Is there a gap in a qutrit chain with the moves 02 ↔ 20 and 12 ↔ 21?

Each site of an infinite chain has the states |0⟩, |1⟩, |2⟩, and H = Σhᵢ, where hᵢ acts on 2 consecutive sites as P₁ + P₂ + (1/2)P₃, with orthogonal projectors on
P₁: |02⟩ − 2|20⟩
P₂: 2|12⟩ − |21⟩
P₃: |11⟩
Bound Δ, the infimum of the positive spectrum over all finite defects and domain walls between zero-energy states.

Lower bounds on the levels εₘ are rounded down.

The moves conserve the counts N(1) and N(2). Up to period 3, the repeating patterns on which no term acts are 0, 2, 01 and 001.

On 3 sites, h₁+h₂ splits the strings on which it acts into connected classes:
002 020 200 (and 2 more with this spectrum): [[1,−2,0], [−2,5,−2], [0,−2,4]]/5, eigenvalues 0, 3/5, 7/5
011 (and 1 more with this spectrum): 1/2
012 021 201: [[4,−2,0], [−2,2,−2], [0,−2,4]]/5, eigenvalues 0, 4/5, 6/5
102 120 210: [[1,−2,0], [−2,8,−2], [0,−2,1]]/5, eigenvalues 0, 1/5, 9/5
111: 1
112 121 211: [[13,−4,0], [−4,10,−4], [0,−4,7]]/10, characteristic polynomial (x − 1)(100x² − 200x + 59), eigenvalues (10 − √41)/10, 1, (10 + √41)/10

Lower bounds. Let εₘ be the least nonzero level of m consecutive terms with open ends. Terms more than 1 apart commute, so their products are ≥ 0, and ‖h‖ ≤ 1. Squaring the block and adding its translates, as Knabe did, then gives Δ ≥ (mεₘ − 1)/(m − 1), which no length below makes positive. A semidefinite program also looks for a γ for which H² − γH splits into positive m-term pieces and positive distant products, so Δ ≥ γ.
m | largest matrix | εₘ ≥ | in the class of | unknowns in the program | γ | seconds
2 | 3 | 1/5 | 102 | 3 | none | 0.03
3 | 6 | 0.1055 | 1002 | 24 | none | 0.06
4 | 10 | 0.0632 | 10222 | 146 | none | 0.1
5 | 20 | 0.0414 | 102222 | – | not run | 0.1
6 | 35 | 0.0289 | 1022222 | – | not run | 0.3
7 | 70 | 0.0213 | 10222222 | – | not run | 0.9

Upper bounds. H maps a finite defect in such patterns only to other shapes and positions of it, and any positive level among these is at least Δ (z is the Bloch phase per step, tried at ±1). A search of hundreds of defects for low levels gave these examples:
- …000 2 000… only hops, in steps of 1. On it 5H = 5 − 2z − 2z⁻¹. At z = 1 this is 1/5.
- …0101 2 0101… and …1010 2 1010… form a closed class, which travels in steps of 2. On it 5H = [[8,−2−2z⁻¹], [−2−2z,2]]. Its rank is 1 at z = 1, with null vector (1, 2), but 2 at z = −1. So a band rises continuously from zero, as about 0.32 times the squared change in wave number.

Hence Δ = 0, and no block of any length could give a positive bound.